Bound states of a waveguide junction with three leads

· · · · · ↑ ·
· · · A B C ·
↑ · · D E · ·
F G H I · · ·
· J K L M N O
· · P · · Q ·
R S T · · · ·
↓ · · · · · ·

A to T are unit squares. Each arrow continues its row or column to infinity. With hard walls, bound the eigenvalues λₙ of −∇² below the continuum.

Bounds are rounded outwards (lower ones down, upper ones up). Gaps and binding energies come from the printed numbers.

The leads are 1 wide, so the continuum's edge is π² = 9.869604. Hersch's method gives each shared border its own number p, and adds p∫ψ² over that border to the energy on one side and −p∫ψ² on the other, which changes nothing in total. Each piece then separates into intervals with these Robin coefficients at their ends (∞ at walls), and λ₁ is at least the lowest piece's level. The table gives each interval's two coefficients and its ground state, with rounded constants and coordinates measured within the piece, and adds up the exact levels, each rounded down.

piece | x ends: ground state | y ends: ground state | level ≥
A | (∞, −0.3): sin(1.35x) | (−0.6, ∞): sin(1.05(1−y)) | 1.82 + 1.10 = 2.92
B | (0.3, 1.8): cos(1.22x − 0.24) | (−0.5, ∞): sin(1.17(1−y)) | 1.48 + 1.35 = 2.83
C | (−1.8, ∞): sinh(1.68(1−x)) | (∞, 2.65): sin(2.40y) | −2.82 + 5.78 = 2.96
D | (∞, 1.1): sin(2.06x) | (−1.1, 0.6): cosh(1.17(1−y) + 0.57) | 4.24 − 1.37 = 2.87
E | (−1.1, ∞): sinh(0.553(1−x)) | (∞, 0.5): sin(1.84y) | −0.31 + 3.37 = 3.06
F | (∞, −1.8): sinh(1.68x) | (∞, 2.65): sin(2.40y) | −2.82 + 5.78 = 2.96
G | (1.8, −0.5): sin(0.527x + 0.28) | (0.1, ∞): sin(1.63(1−y)) | 0.27 + 2.66 = 2.93
H | (0.5, 0.1): cos(0.734x − 0.60) | (−0.1, ∞): sin(1.50(1−y)) | 0.53 + 2.26 = 2.79
I | (−0.1, ∞): sin(1.50(1−x)) | (−0.2, 1.1): sin(0.720(1−y) + 0.58) | 2.26 + 0.51 = 2.77
J | (∞, −0.8): sin(0.759x) | (∞, −0.1): sin(1.50y) | 0.57 + 2.26 = 2.83
K | (0.8, 0.7): cos(1.15x − 0.61) | (2.6, 0.1): sin(1.22y + 0.44) | 1.32 + 1.47 = 2.79
L | (−0.7, 2.6): sin(0.221(1−x) + 0.085) | (∞, 0.2): sin(1.69y) | 0.04 + 2.85 = 2.89
M | (−2.6, 1.7): cosh(2.61(1−x) + 0.78) | (∞, ∞): sin(πy) | −6.80 + 9.86 = 3.06
N | (−1.7, 2.6): sinh(1.67(1−x) + 0.76) | (2.6, ∞): sin(2.40(1−y)) | −2.81 + 5.74 = 2.93
O | (−2.6, ∞): sinh(2.57(1−x)) | (∞, ∞): sin(πy) | −6.61 + 9.86 = 3.25
P | (∞, ∞): sin(πx) | (1.8, −2.6): cosh(2.61y + 0.85) | 9.86 − 6.79 = 3.07
Q | (∞, ∞): sin(πx) | (∞, −2.6): sinh(2.57y) | 9.86 − 6.61 = 3.25
R | (∞, −1.8): sinh(1.68x) | (2.65, ∞): sin(2.40(1−y)) | −2.82 + 5.78 = 2.96
S | (1.8, −2.6): cosh(2.61x + 0.85) | (∞, ∞): sin(πy) | −6.79 + 9.86 = 3.07
T | (2.6, ∞): sin(2.40(1−x)) | (∞, −1.8): sinh(1.68y) | 5.74 − 2.82 = 2.92

The leads at C, F and R, with p = −2.65, have π² − 2.65² ≥ 2.84. So λ₁ ≥ 2.77.

Cutting off a lead 1.5 widths down with a Robin wall of coefficient κ leaves a tail that costs at least its threshold minus κ². So λₙ is at least the smaller of that and the cut region's n-th level, which finite elements bound by Lehmann–Goerisch. The same functions, with tails that decay at the rate κ, give upper bounds. Binding is the edge minus the upper bound.

n | κ | lower | upper | binding/edge | gap/binding
1 | 2.602 | 3.09405 | 3.09409 | 68.7% | 0.00059%
2 | 2.323 | 4.47108 | 4.47112 | 54.7% | 0.00074%
3 | 1.962 | 6.01679 | 6.01686 | 39.0% | 0.0018%
4 | 1.333 | 8.09134 | 8.09145 | 18.0% | 0.0062%
5 | 1.287 | 8.21257 | 8.21268 | 16.8% | 0.0066%
6 | 1.015 | 8.83864 | 8.83877 | 10.4% | 0.013%
7 | 0.933 | 8.99861 | 8.99874 | 8.82% | 0.015%
8 | 0.6914 | 9.39127 | 9.39141 | 4.85% | 0.029%
9 | 0.1781 | 9.83762 | 9.83783 | 0.32% | 0.66%

Neumann cuts at the arrows' tails leave level 10 at or above 10.59, so exactly nine levels lie below the edge. The maps give the trial probabilities in percent (uncertified), with the sign of ψ, or ± where both signs matter.

n = 1, with under 1% in the leads:
 ·  ·  · <1 <1 <1  ·
 ·  ·  ·  1 <1  ·  ·
<1  9 25 11  ·  ·  ·
 ·  9 33 11 <1 <1 <1
 ·  ·  1  ·  · <1  ·
<1 <1 <1  ·  ·  ·  ·

n = 2, with under 1% in the leads:
  ·   ·   · +20 +26  +1   ·
  ·   ·   · +26 +23   ·   ·
 <1  −1  <1  +1   ·   ·   ·
  ·  −1  −1  <1  <1  <1  <1
  ·   ·  <1   ·   ·  <1   ·
 <1  <1  <1   ·   ·   ·   ·

n = 3, with under 1% in the leads:
  ·   ·   ·  +1  +1  <1   ·
  ·   ·   ·  ±1  <1   ·   ·
 +3 +24  ±8 −19   ·   ·   ·
  · +16  ±7 −19  −1  <1  <1
  ·   ·  <1   ·   ·  <1   ·
 <1  <1  <1   ·   ·   ·   ·

n = 4, with under 1% in the leads:
  ·   ·   ·  <1  <1  <1   ·
  ·   ·   ·  <1  <1   ·   ·
 <1  +1  <1  <1   ·   ·   ·
  ·  <1  <1  +1 +12 +63  +9
  ·   ·  <1   ·   · +14   ·
 <1  <1  <1   ·   ·   ·   ·

n = 5, with 3% in the leads:
  ·   ·   ·  <1  +6  +4   ·
  ·   ·   ·  −7  ±1   ·   ·
 −6 −11  −6 −14   ·   ·   ·
  ·  ±2 +24  ±2  <1  <1  <1
  ·   · +10   ·   ·  <1   ·
 <1  +1  +3   ·   ·   ·   ·

n = 6, with 13% in the leads (rounding makes the sum 99%):
  ·   ·   ·  −1 +15 +22   ·
  ·   ·   · −10  ±2   ·   ·
 +1  +1  <1  ±1   ·   ·   ·
  ·  <1  −2  +2  <1  <1  <1
  ·   ·  −5   ·   ·  <1   ·
 −7  −8  −9   ·   ·   ·   ·

n = 7, with 18% in the leads:
  ·   ·   ·  −1  +3  +7   ·
  ·   ·   ·  −2  <1   ·   ·
 +8  +4  <1  +1   ·   ·   ·
  ·  ±1  −3  +2  <1  <1  <1
  ·   ·  +2   ·   ·  <1   ·
+21 +17 +10   ·   ·   ·   ·

n = 8, with 24% in the leads:
  ·   ·   ·  +1  ±1  −3   ·
  ·   ·   ·  <1  <1   ·   ·
+22  ±5 −12  ±3   ·   ·   ·
  ·  <1  ±5 +11  +2  −1  <1
  ·   ·  +3   ·   ·  <1   ·
 −5  −1  +1   ·   ·   ·   ·

n = 9, with 46% in the leads:
  ·   ·   ·  −1  ±1  +2   ·
  ·   ·   ·  +1  <1   ·   ·
 <1  <1  +1  +3   ·   ·   ·
  ·  <1  −1  −3  −1  <1  <1
  ·   ·  +8   ·   ·  <1   ·
 −8  ±4 +20   ·   ·   ·   ·